Temple and Lehmann bounds for a harmonic trap with a Gaussian plug in the g wave

In the continuum in three dimensions, H = −½∇² + V(r) (ħ = 1, unit mass), with V(r) = r²/2 + 5e^(−2r²). Bound the lowest level E with ℓ = 4, using N-term polynomials in r times r⁵ e^(−2.5r) or in r² times r⁵ e^(−0.5r²) as reduced radial functions. Errors are relative to the kinetic energy.

Bounds are rounded outwards (lower ones down, upper ones up), and Temple's parameter ρ is rounded down. Errors and the gap come from the printed numbers.

Temple's bound, E ≥ ⟨H⟩ − σ²/(ρ − ⟨H⟩) with σ² = ⟨H²⟩ − ⟨H⟩², follows from (H − E)(H − ρ) ≥ 0. It needs a ρ above ⟨H⟩ and no higher than the rest of this sector's spectrum. Interval arithmetic shows V ≥ 0.5r². That harmonic potential, a constant plus ½[b²r²] with b = 1, adds ½[b(4n + 11)] to that constant for n nodes. It therefore has its second level at ½[1·15] ≈ 7.500, so take ρ = 7.5. For reference, node counting gives 5.5113460 < E < 5.5113461, with a kinetic energy near 2.73. The tables give the N-term Ritz upper bound, that state's variance and Temple bound, and Lehmann's lower bound. Brackets give errors from the middle of the node count's interval.

For u = r⁵ e^(−2.5r), Hu/u = 12.5/r − 3.125 + 0.5r² + 5e^(−2r²). ⟨1/r⟩ = 1/2 = 0.5, ⟨r²⟩ = 5.28 and ⟨e^(−2r²)⟩ ≈ 0.00890028, so ⟨H⟩ ≈ 5.809501. The square is 156.25/r² − 78.125/r + 9.765625 + 12.5r − 3.125r² + 0.25r⁴ + 125e^(−2r²)/r − 31.25e^(−2r²) + 5r²e^(−2r²) + 25e^(−4r²), so ⟨H²⟩ ≈ 43.402778 − 39.062500 + 9.765625 + 27.500000 − 16.500000 + 9.609600 + 1.056897 − 0.278134 + 0.059800 + 0.027884 ≈ 35.58195 and σ² ≈ 1.8316. Temple subtracts 1.8316/1.6905 ≈ 1.083.
With u normalized and ru added, the matrices of 1, H and H² are S ≈ [[1, 2.2], [2.2, 5.28]], H ≈ [[5.8095, 12.5391], [12.5391, 30.779]] and G ≈ [[35.582, 73.5766], [73.5766, 185.965]]. From the unrounded entries, Ritz's equation is λ² − 14.2757λ + 49.0512 ≈ 0. Lehmann's bound, the best Temple bound in the span, is the root below ρ of det(G − ρH − λ(H − ρS)), here λ² − 20.3224λ + 77.6354 ≈ 0.
N | Ritz | its σ² | its Temple bound | Lehmann
1 | 5.81 (11%) | 1.83 | 4.72 (29%) | 4.72 (29%)
2 | 5.77 (9.5%) | 1.285 | 5.02 (18%) | 5.10 (15%)
3 | 5.545 (1.2%) | 0.304 | 5.38 (4.8%) | 5.440 (2.6%)
4 | 5.541 (1.1%) | 0.326 | 5.37 (5.2%) | 5.440 (2.6%)
6 | 5.5133 (0.072%) | 0.0358 | 5.495 (0.60%) | 5.5032 (0.30%)
8 | 5.51175 (0.015%) | 0.00769 | 5.5078 (0.13%) | 5.5096 (0.064%)
At N = 8 (3.1 s), the Ritz state's innermost 1% of probability carries 5% of σ², and its outermost 1% carries 82%.

For u = r⁵ e^(−0.5r²), Hu/u = 5.5 + 5e^(−2r²). ⟨e^(−2r²)⟩ = √3/729 ≈ 0.002375927, so ⟨H⟩ ≈ 5.5118796. The square is 30.25 + 55e^(−2r²) + 25e^(−4r²), so ⟨H²⟩ ≈ 30.250000 + 0.130676 + 0.003578 ≈ 30.384254 and σ² ≈ 0.003437. Temple subtracts 0.003437/1.988 ≈ 0.001729.
Adding r²u gives S ≈ [[1, 5.5], [5.5, 35.75]], H ≈ [[5.51188, 30.2718], [30.2718, 207.672]] and G ≈ [[30.3843, 166.531], [166.531, 1224.67]]. From the unrounded entries, Ritz's equation is λ² − 13.042239λ + 41.506088 ≈ 0. Lehmann's is λ² − 13.419984λ + 43.585076 ≈ 0.
N | Ritz | its σ² | its Temple bound | Lehmann
1 | 5.51188 (0.020%) | 0.00344 | 5.5101 (0.046%) | 5.5101 (0.046%)
2 | 5.51171 (0.013%) | 0.00298 | 5.5102 (0.042%) | 5.51044 (0.033%)
3 | 5.51159 (0.0089%) | 0.00242 | 5.51037 (0.036%) | 5.51053 (0.030%)
4 | 5.511504 (0.0058%) | 0.00184 | 5.51057 (0.028%) | 5.51068 (0.024%)
6 | 5.511405 (0.0022%) | 0.000900 | 5.51095 (0.015%) | 5.51098 (0.013%)
8 | 5.511366 (0.00073%) | 0.000368 | 5.51118 (0.0061%) | 5.51118 (0.0061%)
At N = 8 (0.1 s), the Ritz state's innermost 1% of probability carries 54% of σ², and its outermost 1% carries 12%. The node count's ρ = 7.52 would take Lehmann's bound to 5.51120 (0.0053%).

With ρ = 7.5, the tables give at best 5.51118 ≤ E ≤ 5.511366, a gap of 0.0068%.